Casimir inequalities for a spin-(1, ½, 1, 1) Heisenberg branched chain with four sites and three pendant spins per cell

Each cell n ∈ ℤ has spins aₙ, bₙ, cₙ and dₙ of lengths 1, ½, 1 and 1 (ħ = 1), and

H = Σₙ [aₙ·bₙ + bₙ·cₙ + bₙ·dₙ + bₙ·bₙ₊₁].

Bound the ground-state energy per cell, e, in exact rationals by adding angular momenta.

Bounds are rounded outwards (lower ones down, upper ones up), but a fraction's decimal after ≈ is rounded to the nearest. The gap and percentages come from the printed bounds.

Averaged over n, let x = ⟨aₙ·bₙ + bₙ·cₙ + bₙ·dₙ⟩/3 and y = ⟨bₙ·bₙ₊₁⟩, so that e = 3x + y. A block here is two groups of spins, with one coupling inside each and one between them. The pairs in a group of total length A add up to [A(A + 1) − Σs(s + 1)]/2, and groups of lengths A ≥ B have a scalar product in [−B(A + 1), AB]. A block's lowest level, averaged over its images under the lattice's symmetries, is a linear inequality on the means, and a linear program combines these.

Single bonds give x ≥ −1 and y ≥ −3/4, so e ≥ −3 − 3/4 = −15/4 = −3.75.

Blocks of three spins:
- b₁·(a₁ + c₁) ≥ −½×(2 + 1), so x ≥ −3/4 (the last optimum had −1).
- b₁·(c₁ + b₂) ≥ −½×(3/2 + 1), so x + y ≥ −5/4 (was −7/4).
Then e = 2x + (x + y) ≥ −3/2 − 5/4 = −11/4 = −2.75. An optimal point is x = −3/4, y = −1/2.

Blocks of four spins:
- b₁·(a₁ + c₁ + d₁) ≥ −½×(3 + 1), so x ≥ −2/3 (was −3/4).
- b₂·(b₁ + a₂ + b₃) ≥ −½×(2 + 1), so x + 2y ≥ −3/2 (was −7/4).
Then e = (5/2)x + (1/2)(x + 2y) ≥ −5/3 − 3/4 = −29/12 ≈ −2.4167. An optimal point is x = −2/3, y = −5/12.

Blocks of five spins:
- b₁·(a₁ + c₁ + d₁ + b₂) ≥ −½×(7/2 + 1), so 3x + y ≥ −9/4 (was −29/12).
Then e = (3x + y) ≥ −9/4 = −2.25. An optimal point is x = −5/8, y = −3/8. Such blocks of six gain nothing in x and y alone.

All two-group blocks of up to six among nine consecutive spins (ordered a₁, b₁, c₁, d₁, a₂, …), with 10 unknowns, stay at −9/4.

From above, take products of blocks in which two groups at full length are coupled to their least total spin. The projection theorem gives the moments, and a bond between blocks has their product. Periods of 1 and 2 cells were searched.
- Single spins, repeated every two cells: point a₁, c₁, d₁, b₂ up and b₁, a₂, c₂, d₂ down. Then x = −1/2 and y = −1/4, so e ≤ −7/4 = −1.75.
- Pairs: nothing lower was found.
- Up to five spins, repeated every two cells: couple a₁ + c₁ + d₁ (spin 3) with b₁ to total spin 5/2, pointing up, so that, for example, ⟨a₁·b₁⟩ = −2/3, ⟨aᶻ₁⟩ = 20/21 and ⟨bᶻ₁⟩ = −5/14; likewise a₂ + c₂ + d₂ with b₂, pointing down. Then x = −2/3 and y = −25/196, so e ≤ −417/196 ≈ −2.1276.

Numerically, locally translation-invariant density matrices on 8 spins certify e ≥ −2.25001 (0.8 s for the best cluster tried), and a matrix-product state of bond dimension 32 certifies e ≤ −2.186 (1 s). The gap between the rational bounds −9/4 and −417/196 is 0.122, about 5.6% of |e| ≈ 2.186.

The matrix-product state has x = −0.654 and y = −0.225 (uncertified).

With coupling J on the y bonds, e = 3x + Jy. Other blocks then matter too:
- b₂·(b₁ + a₂ + c₂ + d₂ + b₃) ≥ −½×(4 + 1), so 3x + 2y ≥ −5/2.

J | optimal x, y | e ≥
0 to 2 | −2/3, −1/4 | −2 − (1/4)J
2 to 4 | −1/2, −1/2 | −3/2 − (1/2)J